Density-matrix bounds for HCS as the C–S bond stretches, (5e, 5o)

The model geometry is Cs, with these bond lengths in Å: C–S 1.56; C–H 1.10. Angle: H–C–S 133°. From there C–S is set to r = 1.3, 1.56, 1.9, 2.3, 2.7, 3.1 and 3.9 Å, the pieces moving rigidly. At each point H is the Coulomb Hamiltonian of 5 electrons in the 5 natural orbitals of a ²A″ CASSCF/cc-pVDZ solution, with 9 inner orbitals (7 a′, 2 a″) kept full. This finite model is defined by its integrals in double precision, and its lower bounds say nothing about the continuum.

Orbitals at 1.56 Å (Cs labels; main atomic weights):
1 (a′): σ(C–S); S 3p 51%, C 2p 32%
2 (a′): in-plane π(C–S); S 3p 52%, C 2p 36%
3 (a″): π*(C–S); C 2p 82%, S 3p 16%
4 (a′): in-plane π*(C–S); C 2p 46%, S 3p 45%
5 (a′): σ*(C–S); S 3p 39%, C 2p 26%, C 2s 18%

E(r) is H's lowest doublet eigenvalue, in millihartree (mEh) from −435.848 hartree. The correlation energy will mean its depth below Φ, the high-spin determinant of these orbitals with most weight in that state. How do the lower bounds hold up along this path, and what do they prove about its shape?

Energy bounds are rounded outwards (lower ones down, upper ones up). The gaps and percentages that follow come from the printed numbers, and are rounded up where marked ≤.

⟨H⟩ is linear in the one- and two-electron density matrices (the moments), so its minimum under conditions that every state obeys is a lower bound, here certified in interval arithmetic. The minimizing moments are called the optimum. With annihilators a, occupations n = a†a and their total N, ⟨B†B⟩ ≥ 0 for any linear combination B of monomials aa (D), a†a† (Q) or a†a (G). For aaa (T1) or a†aa (T2), the three-electron terms cancel in ⟨B†B + BB†⟩ ≥ 0. With S_z = S = 1/2, the sum rules are ⟨X(N↑ − 3)⟩ = ⟨X(N↓ − 2)⟩ = ⟨XS₊⟩ = 0 for X = 1 or a†a.

Full CI gives the trial state Ψ (²A″), which is numerically exact, so the gaps below are the lower bounds' own slack.
r | natural occupations | weight of Φ | correlation energy | E ≤
1.3 Å | 1.99 1.94 1.00 0.06 0.01 | 0.96 | 42.3 | 67.881
1.56 Å | 1.98 1.87 1.00 0.13 0.02 | 0.92 | 64.0 | −63.856
1.9 Å | 1.95 1.67 1.00 0.33 0.05 | 0.77 | 106 | −40.549
2.3 Å | 1.85 1.36 1.00 0.64 0.15 | 0.53 | 170 | 18.830
2.7 Å | 1.63 1.14 1.00 0.86 0.37 | 0.33 | 247 | 55.478
3.1 Å | 1.37 1.05 1.00 0.95 0.63 | 0.22 | 328 | 69.910
3.9 Å | 1.10 1.01 1.00 0.99 0.90 | 0.15 | 450 | 75.306
At 2.3 Å, 2.7 Å, 3.1 Å and 3.9 Å, Φ is a poor reference. It may lie well above the Hartree–Fock determinant, which would make the relative gaps there look smaller.

Lower bounds, with each gap as a share of the correlation energy:
r | DQ | DQG | DQG+T1 | DQG+T1+T2
1.3 Å | −3.8 (169%) | 66.588 (3.1%) | 67.613 (0.63%) | 67.879 (≤ 0.0048%)
1.56 Å | −170.0 (166%) | −66.37 (3.9%) | −64.439 (0.91%) | −63.883 (0.042%)
1.9 Å | −227.8 (177%) | −45.88 (5.0%) | −41.727 (1.1%) | −40.708 (0.15%)
2.3 Å | −320 (199%) | 11.73 (4.2%) | 17.365 (0.86%) | 18.530 (0.18%)
2.7 Å | −406 (187%) | 48.72 (2.7%) | 54.045 (0.58%) | 55.070 (0.17%)
3.1 Å | −462 (162%) | 65.48 (1.4%) | 69.356 (0.17%) | 69.625 (0.087%)
3.9 Å | −531 (135%) | 74.622 (0.15%) | 75.295 (0.0024%) | 75.298 (0.0018%)
mean seconds | 0.05 | 0.1 | 0.2 | 0.7

Next is the DQG optimum, uncertified. An eigenvalue is the least value of a condition's mean square over B with coefficients of norm 1 (– if above −10⁻⁵).
r | DQG gap | largest difference from Ψ's occupations | T1 eigenvalue | T2 eigenvalue | gap closed by T1
1.3 Å | 1.293 | 0.0025 | −0.0019 | −0.0030 | 79%
1.56 Å | 2.514 | 0.0083 | −0.0042 | −0.0060 | 77%
1.9 Å | 5.331 | 0.0093 | −0.0089 | −0.015 | 78%
2.3 Å | 7.10 | 0.036 | −0.024 | −0.039 | 79%
2.7 Å | 6.758 | 0.044 | −0.058 | −0.082 | 79%
3.1 Å | 4.43 | 0.093 | −0.085 | −0.12 | 87%
3.9 Å | 0.684 | 0.11 | −0.10 | −0.15 | 98%

At 1.56 Å, Ψ has the leading weights |22100⟩ 0.916, |20120⟩ 0.053, |21110⟩ 0.016 (digits are occupations of that point's natural orbitals, in order). The DQG optimum violates T1, for example on orbitals 1 [σ(C–S)], 2 [in-plane π(C–S)], 4 [in-plane π*(C–S)] and 5 [σ*(C–S)]. Take B₁ = a₅↓a₄↓a₁↑ and B₂ = a₄↓a₄↑a₂↓ (braces are anticommutators).
rounded mean of | Ψ | DQG
{B₁†, B₁} = n₁↑n₄↓n₅↓ + (1−n₁↑)(1−n₄↓)(1−n₅↓) = 1 − n₁↑ − n₄↓ − n₅↓ + n₁↑n₄↓ + n₁↑n₅↓ + n₄↓n₅↓ | 0.0029 | 0.0030
{B₂†, B₂} = n₂↓n₄↑n₄↓ + (1−n₂↓)(1−n₄↑)(1−n₄↓) | 0.0005 | 0.0000
{B₁†, B₂} = −[n₄↓ + (1−n₄↓)]a†₁↑a†₅↓a₄↑a₂↓ = −a†₁↑a†₅↓a₄↑a₂↓ | 0.0009 | 0.0025
In the last column B₂ has a mean square of about zero, which by Cauchy–Schwarz leaves no room for such a cross term. For B = B₁ − B₂, ⟨B†B + BB†⟩ = 0.0030 + 0.0000 − 2×0.0025 = −0.0020, against 0.0016 in Ψ. Alone, this 2×2 block gives E ≥ −66.34, closing 1.2% of the gap.

That optimum also violates T2, for example on orbitals 1 [σ(C–S)], 2 [in-plane π(C–S)], 4 [in-plane π*(C–S)] and 5 [σ*(C–S)]. Take B₁ = a†₁↑a₂↓a₁↓ and B₂ = a†₄↑a₅↓a₁↓.
rounded mean of | Ψ | DQG
{B₁†, B₁} = (1−n₁↑)n₁↓n₂↓ + n₁↑(1−n₁↓)(1−n₂↓) = n₁↑ − n₁↑n₁↓ − n₁↑n₂↓ + n₁↓n₂↓ | 0.0030 | 0.0040
{B₂†, B₂} = n₁↓(1−n₄↑)n₅↓ + (1−n₁↓)n₄↑(1−n₅↓) | 0.0005 | −0.0002
{B₁†, B₂} = [n₁↓ + (1−n₁↓)]a†₂↓a†₄↑a₅↓a₁↑ = a†₂↓a†₄↑a₅↓a₁↑ | −0.0009 | −0.0025
The last column's −0.0002 for B₂ is already impossible, and the cross term makes it worse. For B = B₁ + 2B₂, ⟨B†B + BB†⟩ = 0.0040 − 4×0.0002 − 4×0.0025 = −0.0068, against 0.0014 in Ψ. Alone, this 2×2 block gives E ≥ −66.35, closing 0.8% of the gap.

At 2.3 Å, where the DQG gap is largest in mEh, Ψ has the leading weights |22100⟩ 0.534, |20120⟩ 0.186, |21110⟩ 0.185. The DQG optimum violates T1, for example on orbitals 1 [σ(C–S)], 2 [in-plane π(C–S)] and 3 [C 2pπ]. Take B₁ = a₃↓a₃↑a₂↑ and B₂ = a₃↓a₃↑a₁↑.
rounded mean of | Ψ | DQG
{B₁†, B₁} = n₂↑n₃↑n₃↓ + (1−n₂↑)(1−n₃↑)(1−n₃↓) = 1 − n₂↑ − n₃↑ − n₃↓ + n₂↑n₃↑ + n₂↑n₃↓ + n₃↑n₃↓ | 0.000 | 0.003
{B₂†, B₂} = n₁↑n₃↑n₃↓ + (1−n₁↑)(1−n₃↑)(1−n₃↓) | 0.000 | −0.002
{B₁†, B₂} = [n₃↑n₃↓ − (1−n₃↑)(1−n₃↓)]a†₂↑a₁↑ = −(1 − n₃↑ − n₃↓)a†₂↑a₁↑ | 0.000 | −0.011
The last column's −0.002 for B₂ is already impossible, and the cross term makes it worse. For B = B₁ + B₂, ⟨B†B + BB†⟩ = 0.003 − 0.002 − 2×0.011 = −0.021, against 0.000 in Ψ. Alone, this 2×2 block gives E ≥ 11.87, closing 2.0% of the gap.

That optimum also violates T2, for example on orbitals 3 [C 2pπ], 4 [in-plane π*(C–S)] and 5 [σ*(C–S)]. Take B₁ = a†₄↓a₃↓a₃↑ and B₂ = a†₅↓a₃↓a₃↑.
rounded mean of | Ψ | DQG
{B₁†, B₁} = n₃↑n₃↓(1−n₄↓) + (1−n₃↑)(1−n₃↓)n₄↓ = n₄↓ + n₃↑n₃↓ − n₃↑n₄↓ − n₃↓n₄↓ | 0.000 | 0.006
{B₂†, B₂} = n₃↑n₃↓(1−n₅↓) + (1−n₃↑)(1−n₃↓)n₅↓ | 0.000 | 0.001
{B₁†, B₂} = −[n₃↑n₃↓ − (1−n₃↑)(1−n₃↓)]a†₅↓a₄↓ = (1 − n₃↑ − n₃↓)a†₅↓a₄↓ | 0.000 | −0.011
In the last column the cross term's size exceeds the Cauchy–Schwarz limit √(0.006×0.001) = 0.002. For B = B₁ + B₂, ⟨B†B + BB†⟩ = 0.006 + 0.001 − 2×0.011 = −0.015, against 0.000 in Ψ. Alone, this 2×2 block gives E ≥ 11.78, closing 0.7% of the gap.

At 3.9 Å, Ψ has the leading weights |11111⟩ 0.161, |22100⟩ 0.148, |20120⟩ 0.143. The DQG optimum violates T1, for example on orbitals 1 [σ(C–S)], 3 [C 2pπ] and 5 [σ*(C–S)]. Take B₁ = a₅↓a₅↑a₃↓ and B₂ = a₅↓a₃↑a₁↓.
rounded mean of | Ψ | DQG
{B₁†, B₁} = n₃↓n₅↑n₅↓ + (1−n₃↓)(1−n₅↑)(1−n₅↓) = 1 − n₃↓ − n₅↑ − n₅↓ + n₃↓n₅↑ + n₃↓n₅↓ + n₅↑n₅↓ | 0.376 | 0.503
{B₂†, B₂} = n₁↓n₃↑n₅↓ + (1−n₁↓)(1−n₃↑)(1−n₅↓) | 0.159 | 0.018
{B₁†, B₂} = [n₅↓ + (1−n₅↓)]a†₃↓a†₅↑a₃↑a₁↓ = a†₃↓a†₅↑a₃↑a₁↓ | 0.228 | 0.182
In the last column the cross term's size exceeds the Cauchy–Schwarz limit √(0.503×0.018) = 0.095. For B = B₁ − 2B₂, ⟨B†B + BB†⟩ = 0.503 + 4×0.018 − 4×0.182 = −0.153, against 0.100 in Ψ. Alone, this 2×2 block, the better of two tried, gives E ≥ 74.630, closing 1.2% of the gap.

One point's lower bound and another's upper bound enclose E(3.9 Å) − E(1.56 Å), which the trial energies put at 139.162.
conditions | at least | at most | width over that
DQG | 74.622 − (−63.856) = 138.478 | 75.306 − (−66.37) = 141.676 | 2.3%
DQG+T1 | 75.295 − (−63.856) = 139.151 | 75.306 − (−64.439) = 139.745 | 0.43%
DQG+T1+T2 | 75.298 − (−63.856) = 139.154 | 75.306 − (−63.883) = 139.189 | 0.025%
DQG proves that 1.56 Å is the lowest of these points in this orbital space, whereas DQ cannot rule out 1.9 Å, 2.3 Å, 2.7 Å, 3.1 Å or 3.9 Å.